Bazley's projection for a perturbed oscillator on the line

(a) A particle on the line has H = −d²/dx² + V with V = V₀ + P, V₀ = 4x² and P = 1/(x⁴ + x² + 1) (ħ²/2m = 1). E₀ is its lowest energy among odd states. Bound E₀ from below using only matrix elements of 1/P.
(b) As in (a), with P = 6/(x⁴ + x² + 1).
(c) As in (a), with P = 12/(x⁴ + x² + 1).

Bounds are rounded outwards (lower ones down, upper ones up). Gaps and percentages come from the rounded numbers as printed.

(a) Writing ψ = xf(|x|) makes f a radial function in 3 dimensions, with ∇²f = f″ + 2f′/x and weight x². Below, x stands for |x|.

With V₀ alone the levels are eₙ = 2(4n + 3), so E₀ ≥ 6. As P > 0, Cauchy–Schwarz gives P ≥ Σ|φᵢ⟩(M⁻¹)ᵢⱼ⟨φⱼ| over the first few eigenfunctions, with Mᵢⱼ = (φᵢ, φⱼ/P). This leaves all other levels unmoved. Here 1/P = x⁴ + x² + 1. In units of ‖φ₀‖², integrals are averages over e^(−2x²), with ⟨xⁿ⁺²⟩/⟨xⁿ⟩ = (n + 3)/4.

Start with φ₀ = e^(−x²):
  M₀₀ = ⟨1 + x² + x⁴⟩ = 1 + 3/4 + 15/16 = 43/16
The lowest level moves to 6 + 16/43 = 274/43, which is under e₁ = 14 and so bounds E₀.

Add φ₁ = (1 − 4x²/3)e^(−x²), of energy 14 and squared norm 2/3:
  M₀₁ = ⟨1 − x²/3 − x⁴/3 − 4x⁶/3⟩ = 1 − 1/4 − 5/16 − 35/16 = −7/4
  M₁₁ = ⟨1 − 5x²/3 + x⁴/9 − 8x⁶/9 + 16x⁸/9⟩ = 1 − 5/4 + 5/48 − 35/24 + 105/16 = 119/24
On this span the operator is diag(e) + M⁻¹diag(‖φ‖²) = [[3650/563, 64/563], [96/563, 55862/3941]]. Its characteristic equation 3941E² − 81412E + 362084 = 0 has no root below 6.48, which is under e₂ = 22 and so bounds E₀.

Upper bound. Take f = (1 + x² + x⁴)φ with φ = e^(−2x²), where the prefactor cancels the denominator of P. Averaging over the normalized φ², ⟨xⁿ⁺²⟩/⟨xⁿ⟩ = (n + 3)/8, so ⟨x²⟩ = 3/8, ⟨x⁴⟩ = 15/64, ⟨x⁶⟩ = 105/512, ⟨x⁸⟩ = 945/4096 and ⟨x¹⁰⟩ = 10395/32768. Then
  norm = ⟨x⁸ + 2x⁶ + 3x⁴ + 2x² + 1⟩ = 945/4096 + 105/256 + 45/64 + 3/4 + 1 = 12673/4096
  kinetic = ⟨16x¹⁰ + 16x⁶ + 4x²⟩ = 10395/2048 + 105/32 + 3/2 = 20187/2048
  potential = ⟨4x¹⁰ + 8x⁸ + 12x⁶ + 9x⁴ + 5x² + 1⟩ = 10395/8192 + 945/512 + 315/128 + 135/64 + 15/8 + 1 = 86507/8192
and E₀ ≤ (20187/2048 + 86507/8192)/(12673/4096) < 6.599.

So 6.480 ≤ E₀ ≤ 6.599, a gap of 23% of the shift that P causes (0.515). Numerically (uncertified) E₀ ≈ 6.5150. On the same scale the lower bounds 6.000, 6.372 and 6.480 miss it by 100%, 28% and 6.8%, and the upper by 16%.

(b) With V₀ alone the levels are eₙ = 2(4n + 3), so E₀ ≥ 6. Here 1/P = x⁴/6 + x²/6 + 1/6.

Start with φ₀ = e^(−x²):
  M₀₀ = ⟨1/6 + x²/6 + x⁴/6⟩ = 1/6 + 1/8 + 5/32 = 43/96
The lowest level moves to 6 + 96/43 = 354/43, which is under e₁ = 14 and so bounds E₀.

Add φ₁ = (1 − 4x²/3)e^(−x²), of energy 14 and squared norm 2/3:
  M₀₁ = ⟨1/6 − x²/18 − x⁴/18 − 2x⁶/9⟩ = 1/6 − 1/24 − 5/96 − 35/96 = −7/24
  M₁₁ = ⟨1/6 − 5x²/18 + x⁴/54 − 4x⁶/27 + 8x⁸/27⟩ = 1/6 − 5/24 + 5/288 − 35/144 + 35/32 = 119/144
On this span the operator is diag(e) + M⁻¹diag(‖φ‖²) = [[5010/563, 384/563], [576/563, 59302/3941]]. Its characteristic equation 3941E² − 94372E + 524964 = 0 has no root below 8.787, which is under e₂ = 22 and so bounds E₀.

Upper bound. Take f = (1 + x² + x⁴)φ with φ = e^(−5x²/3), where the prefactor cancels the denominator of P. Averaging over the normalized φ², ⟨xⁿ⁺²⟩/⟨xⁿ⟩ = 3(n + 3)/20, so ⟨x²⟩ = 9/20, ⟨x⁴⟩ = 27/80, ⟨x⁶⟩ = 567/1600, ⟨x⁸⟩ = 15309/32000 and ⟨x¹⁰⟩ = 505197/640000. Then
  norm = ⟨x⁸ + 2x⁶ + 3x⁴ + 2x² + 1⟩ = 15309/32000 + 567/800 + 81/80 + 9/10 + 1 = 131189/32000
  kinetic = ⟨100x¹⁰/9 − 40x⁸/9 + 28x⁶/3 − 16x⁴/9 + 16x²/9⟩ = 56133/6400 − 1701/800 + 1323/400 − 3/5 + 4/5 = 64973/6400
  potential = ⟨4x¹⁰ + 8x⁸ + 12x⁶ + 14x⁴ + 10x² + 6⟩ = 505197/160000 + 15309/4000 + 1701/400 + 189/40 + 9/2 + 6 = 4233957/160000
and E₀ ≤ (64973/6400 + 4233957/160000)/(131189/32000) < 8.932.

So 8.787 ≤ E₀ ≤ 8.932, a gap of 5.0% of the shift that P causes (2.88). Numerically (uncertified) E₀ ≈ 8.8839. On the same scale the lower bounds 6.000, 8.232 and 8.787 miss it by 100%, 23% and 3.4%, and the upper by 1.7%.

(c) With V₀ alone the levels are eₙ = 2(4n + 3), so E₀ ≥ 6. Here 1/P = x⁴/12 + x²/12 + 1/12.

Start with φ₀ = e^(−x²):
  M₀₀ = ⟨1/12 + x²/12 + x⁴/12⟩ = 1/12 + 1/16 + 5/64 = 43/192
The lowest level moves to 6 + 192/43 = 450/43, which is under e₁ = 14 and so bounds E₀.

Add φ₁ = (1 − 4x²/3)e^(−x²), of energy 14 and squared norm 2/3:
  M₀₁ = ⟨1/12 − x²/36 − x⁴/36 − x⁶/9⟩ = 1/12 − 1/48 − 5/192 − 35/192 = −7/48
  M₁₁ = ⟨1/12 − 5x²/36 + x⁴/108 − 2x⁶/27 + 4x⁸/27⟩ = 1/12 − 5/48 + 5/576 − 35/288 + 35/64 = 119/288
On this span the operator is diag(e) + M⁻¹diag(‖φ‖²) = [[6642/563, 768/563], [1152/563, 63430/3941]]. Its characteristic equation 3941E² − 109924E + 737316 = 0 has no root below 11.224, which is under e₂ = 22 and so bounds E₀.

Upper bound. Take f = (1 + x² + x⁴)φ with φ = e^(−11x²/8), where the prefactor cancels the denominator of P. Averaging over the normalized φ², ⟨xⁿ⁺²⟩/⟨xⁿ⟩ = 2(n + 3)/11, so ⟨x²⟩ = 6/11, ⟨x⁴⟩ = 60/121, ⟨x⁶⟩ = 840/1331, ⟨x⁸⟩ = 15120/14641 and ⟨x¹⁰⟩ = 30240/14641. Then
  norm = ⟨x⁸ + 2x⁶ + 3x⁴ + 2x² + 1⟩ = 15120/14641 + 1680/1331 + 180/121 + 12/11 + 1 = 85993/14641
  kinetic = ⟨121x¹⁰/16 − 55x⁸/8 + 91x⁶/16 − 15x⁴/8 + 9x²/16⟩ = 1890/121 − 9450/1331 + 9555/2662 − 225/242 + 27/88 = 122307/10648
  potential = ⟨4x¹⁰ + 8x⁸ + 12x⁶ + 20x⁴ + 16x² + 12⟩ = 120960/14641 + 120960/14641 + 10080/1331 + 1200/121 + 96/11 + 12 = 801468/14641
and E₀ ≤ (122307/10648 + 801468/14641)/(85993/14641) < 11.276.

So 11.224 ≤ E₀ ≤ 11.276, a gap of 0.99% of the shift that P causes (5.26). Numerically (uncertified) E₀ ≈ 11.2557. On the same scale the lower bounds 6.000, 10.465 and 11.224 miss it by 100%, 15% and 0.60%, and the upper by 0.39%.